The one-dimensional exponential model of [Be–H]⁺

Four electrons on a continuous line repel by w(r) = exp(−r/3), in atomic units. Fixed nuclei of charges 4 and 1 at x = −3 and 3 attract each with v(x) = −4 exp(−|x + 3|/3) − exp(−|x − 3|/3). E is the lowest singlet, and E′ the lowest triplet. Nuclear repulsion is not included.

Bounds, including those on v and orbital energies, are rounded outwards (lower ones down, upper ones up). Gaps come from the printed numbers.

Cutting the line at ±14 with Neumann conditions can only lower E, and v ≥ −0.106 outside. With one, two, three or four electrons out there, their repulsion dropped and the rest bounded as below, the energy is at least −6.824 − 0.106 = −6.930, −5.715 − 2 × 0.106 = −5.927, −3.246 − 3 × 0.106 = −3.564 or −4 × 0.106 = −0.424. So a lower bound for |x| < 14 holds on the whole line, up to −6.930.

At the nuclei, v(−3) = −4 − exp(−2) = −4.135 and v(3) = −4 exp(−2) − 1 = −1.541. Inside the cuts, orbitals 1 to 6 have energies of at least −3.246, −2.243, −1.713, −1.375, −1.140, −0.874. Dropping w gives E ≥ −2 × 3.246 − 2 × 2.243 = −10.978.

A preliminary trial state gives E ≤ −7.57. Bazley's inequality w ≥ P[P(w + c)⁻¹P]⁻¹P − c holds for any projection P and shift c > 0. If P keeps the orbital products with energy under the cutoff −7.57 + 6c, all others stay at or above −7.57, and a finite matrix gives the bound. Projected singly, the pairs in the orbitals (1,1,2,2), even or odd under exchange, would trade means for harmonic means:
pair | number | ⟨w⟩ | 1/⟨1/(w + 0.1)⟩ − 0.1
(1,1) even | 1 | 0.787 | 0.760
(1,2) odd | 3 | 0.647 − 0.073 ≈ 0.574 | 0.542
(1,2) even | 1 | 0.647 + 0.073 ≈ 0.720 | 0.676
(2,2) even | 1 | 0.612 | 0.532
First order is about −10.978 + 0.787 + 3 × 0.574 + 0.720 + 0.612 ≈ −7.137. The cutoff −6.97 keeps 166 singlets and gives −7.584. The best trial state's main configurations in the first eight orbitals have these uncertified weights.
orbitals | energy | in that matrix's lowest state | in the best trial state
(1,1,2,4) | −2 × 3.246 − 2.243 − 1.375 = −10.110 | 0.5056 | 0.5059
(1,1,2,5) | −2 × 3.246 − 2.243 − 1.140 = −9.875 | 0.1998 | 0.1965
(1,1,2,2) | −2 × 3.246 − 2 × 2.243 = −10.978 | 0.0751 | 0.0764
(1,1,2,3) | −2 × 3.246 − 2.243 − 1.713 = −10.448 | 0.0743 | 0.0746
(1,1,2,6) | −2 × 3.246 − 2.243 − 0.874 = −9.609 | 0.0536 | 0.0527
(1,1,4,4) | −2 × 3.246 − 2 × 1.375 = −9.242 | 0.0287 | 0.0292
(1,1,5,5) | −2 × 3.246 − 2 × 1.140 = −8.772 | 0.0095 | 0.0098
all others | – | 0.0534 | 0.0549

Rayleigh–Ritz with walls at ±14 gives upper bounds, and gaps are relative to w's effect, 3.40.
c | cutoff | Neumann states | lower | upper | gap | time
0.1 | −6.97 | 166 | −7.5833 | −7.5746 | 0.26% | 0.21 s
0.3 | −5.77 | 505 | −7.5788 | −7.5752 | 0.11% | 0.58 s
0.5 | −4.57 | 1286 | −7.5774 | −7.5754 | 0.059% | 2.2 s
So −7.5774 ≤ E ≤ −7.5754. Removing electrons in turn (the least spin is lowest, by Lieb–Mattis) leaves [Be–H]²⁺ in [−6.8239, −6.8224], costing 0.7515 to 0.7550, then [Be–H]³⁺ in [−5.71442, −5.71436], costing 1.10798 to 1.10954, then [Be–H]⁴⁺ in [−3.24522, −3.24521], costing 2.46914 to 2.46921.

The same method encloses the other state.
state | bound without w (inside the cuts) | main orbitals and weight | lower | upper | minus E
lowest triplet | −10.448 | (1,1,2,4), 42% | −7.5655 | −7.5619 | [0.0099, 0.0155]

Moving the two nuclei gives:
distance | nuclear repulsion | that plus E | E′ − E (≥ 0 by Lieb–Mattis)
5 | 4w(5) = 0.7555 | [−7.0617, −7.0584] | [0.0393, 0.0460]
5.5 | 4w(5.5) = 0.6395 | [−7.0482, −7.0448] | [0.0213, 0.0283]
6 | 4w(6) = 0.54134 | [−7.0361, −7.0340] | [0.0099, 0.0155]
6.5 | 4w(6.5) = 0.4582 | [−7.0297, −7.0259] | [0.0028, 0.0103]
7.5 | 4w(7.5) = 0.3283 | [−7.0209, −7.0170] | [0, 0.0055]
The total rises at each step outwards.